Contact forces on a line: energy bounds for AABB and AAABB with masses 1 : 2

Particles on a continuous line, at zero total momentum, have H = Σpᵢ²/2mᵢ − Σgᵢⱼ δ(xᵢ − xⱼ), with ħ = 1, masses m_A = 1 and m_B = 2, and couplings g_AA = 1, g_AB = 2 and g_BB = 0. Like particles are bosons. Bound the bottom E of the spectrum of AABB and AAABB, and test its stability.

Bounds given as decimals are rounded outwards (lower ones down, upper ones up), and decimal values of ε down. Percentages come from the printed numbers.

Pairs. If the kinetic energy is shared out as Σaᵢⱼpᵢⱼ², with pᵢⱼ conjugate to xᵢ − xⱼ, each attractive pair contributes at least −g²/4a. With μ the reduced mass, the naive a = 1/[2μ(N − 1)], for N particles, drops the pairs' overall motion, and Hall and Post's a = (mᵢ + mⱼ)/(2μΣm) does not. Their optimized version also mixes spectators' momenta into each pᵢⱼ (particles are numbered alphabetically). Percentages are gaps to the best upper bound, relative to its size.
For AABB, the attractive pairs AA and AB get a = (1/3, 1/4) and E ≥ −3/4 + 4 × (−4) = −67/4 (112%), or a = (1/3, 3/8) and E ≥ −3/4 + 4 × (−8/3) = −137/12 (44%). With p₁₂ = (p₁ − p₂)/2 and p₁₃ = (p₁ − p₃)/2 − (4/35)p₂ + (1/140)p₄, the shares can be a = (0.26670, 0.48582), rounded down, and E ≥ −9.171 (16%).
For AAABB, the attractive pairs AA and AB get a = (1/4, 3/16) and E ≥ 3 × (−1) + 6 × (−16/3) = −35 (134%), or a = (2/7, 9/28) and E ≥ 3 × (−7/8) + 6 × (−28/9) = −511/24 (43%). With p₁₂ = (p₁ − p₂)/2 and p₁₄ = (p₁ − p₄)/2 − (9/64)(p₂ + p₃) − (3/64)p₅, the shares can be a = (0.2231, 0.4052), rounded down, and E ≥ −18.17 (22%).

Orderings. Cut space into the orderings of the particles, and split each contact's g into shares y and y′ for the two orderings that meet there. In one ordering, give the particles numbers u that step up by y from left to right. Completing the squares |∂ᵢΨ + 2mᵢuᵢΨ|², with Σmu shifted to 0, absorbs those shares and leaves the energy ε = −2[Σmu² − (Σmu)²/Σm], so E ≥ min ε. One choice is y = g/2. Another is Barta's, 2mᵢuᵢ = −∂ᵢ ln ψ for ψ = exp(−Σκᵢⱼ|xᵢ − xⱼ|) with κ = μg, and then ε is ψ's local energy. Mirror images are counted together.
For AABB, κ = 1/2 (AA), 4/3 (AB) and 0 (BB).
ordering | ε for y = g/2 | 2mu from ψ | its ε
AABB | −53/12 | −19/6, −13/6, 8/3, 8/3 | −131/12
ABAB | −44/3 | −19/6, 0, 1/2, 8/3 | −83/12
ABBA | −4 | −19/6, 0, 0, 19/6 | −361/36
BAAB | −51/4 | −8/3, −1/2, 1/2, 8/3 | −137/36
Halving is limited by ABAB, where u = (0, 1, 2, 3) and E ≥ −2[24 − 10²/6] = −44/3 (86%). Barta's choice is limited by AABB, and gives E ≥ −131/12 (38%).
For AAABB, κ = 1/2 (AA), 4/3 (AB) and 0 (BB).
ordering | ε for y = g/2 | 2mu from ψ | its ε
AAABB | −61/7 | −11/3, −8/3, −5/3, 4, 4 | −59/3
AABAB | −159/7 | −11/3, −8/3, 4/3, 1, 4 | −137/9
AABBA | −55/7 | −11/3, −8/3, 4/3, 4/3, 11/3 | −161/9
ABAAB | −150/7 | −11/3, −4/3, 0, 1, 4 | −35/3
ABABA | −24 | −11/3, −4/3, 0, 4/3, 11/3 | −43/3
BAAAB | −19 | −4, −1, 0, 1, 4 | −9
Halving is limited by ABABA, where u = (0, 1, 2, 3, 4) and E ≥ −2[40 − 14²/7] = −24 (61%). Barta's choice is limited by AAABB, and gives E ≥ −59/3 (32%).

Best shares. Maximizing min ε, with y + y′ ≥ g at each contact, is a convex problem, whose solution is rounded here. The last column compares its multipliers with the orderings' probabilities in the best one-term trial state, each rounded so that they add up to 1. For AABB:
ordering | y | ε | probability
AABB | 0.5, 1.46, 0 | −8.048 | 0.308 / 0.265
ABAB | 1.26, 0.54, 0.58 | −8.006 | 0.347 / 0.367
ABBA | 1.42, 0, 1.42 | −8.066 | 0.212 / 0.190
BAAB | 0.74, 0.5, 0.74 | −8.091 | 0.133 / 0.178
So E ≥ −8.091, and with six decimals in y, E ≥ −8.043 (1.8%, 0.06 s).
For AAABB:
ordering | y | ε | probability
AAABB | 0.5, 0.5, 1.525, 0 | −15.06 | 0.159 / 0.134
AABAB | 0.5, 1.328, 0.475, 0.585 | −15.07 | 0.195 / 0.189
AABBA | 0.5, 1.483, 0, 1.415 | −15.07 | 0.260 / 0.243
ABAAB | 1.174, 0.672, 0.5, 0.72 | −15.06 | 0.189 / 0.214
ABABA | 1.28, 0.517, 0.517, 1.28 | −15.06 | 0.132 / 0.137
BAAAB | 0.826, 0.5, 0.5, 0.826 | −15.07 | 0.065 / 0.083
So E ≥ −15.07 (0.87%, 0.03 s).

Upper bounds. The state exp(−Σ c × gap between neighbours) is continuous if each rate c depends only on the two groups that the gap separates, and an ordering then has weight Π1/c, as does its mirror image.
For AABB, ψ has c = 19/6 (A|ABB), 8/3 (B|AAB), 16/3 (AA|BB) and 19/6 (AB|AB), and the weighted mean of its ε gives E ≤ −7.621. Rates (3, 3.1, 5, 3.6) give −7.842, and a sum of six such terms gives −7.903 (1.3 s).
For AAABB, ψ has c = 11/3 (A|AABB), 4 (B|AAAB), 19/3 (AA|ABB), 5 (AB|AAB) and 8 (BB|AAA), and the weighted mean of its ε gives E ≤ −14.64. Rates (3.5, 4.5, 6.1, 5.4, 7.6) give −14.87, and a sum of six such terms gives −14.94 (3.9 s).

Result. The same method bounds the fragments, whose energies are the break-up thresholds. For AABB, −8.043 ≤ E ≤ −7.903. The thresholds obey E(AAB) ≥ −3.622, E(ABB) ≥ −3.056, E(AB) + E(AB) ≥ −2.667 and E(BB) + E(AA) ≥ −0.250, so AABB is stable by at least 4.2. For AAABB, −15.07 ≤ E ≤ −14.94. The thresholds obey E(AABB) ≥ −8.05, E(AAAB) ≥ −7.12, E(AAB) + E(AB) ≥ −4.96 and E(ABB) + E(AA) ≥ −3.31, and the rest are no lower than the last, so AAABB is stable by at least 6.8.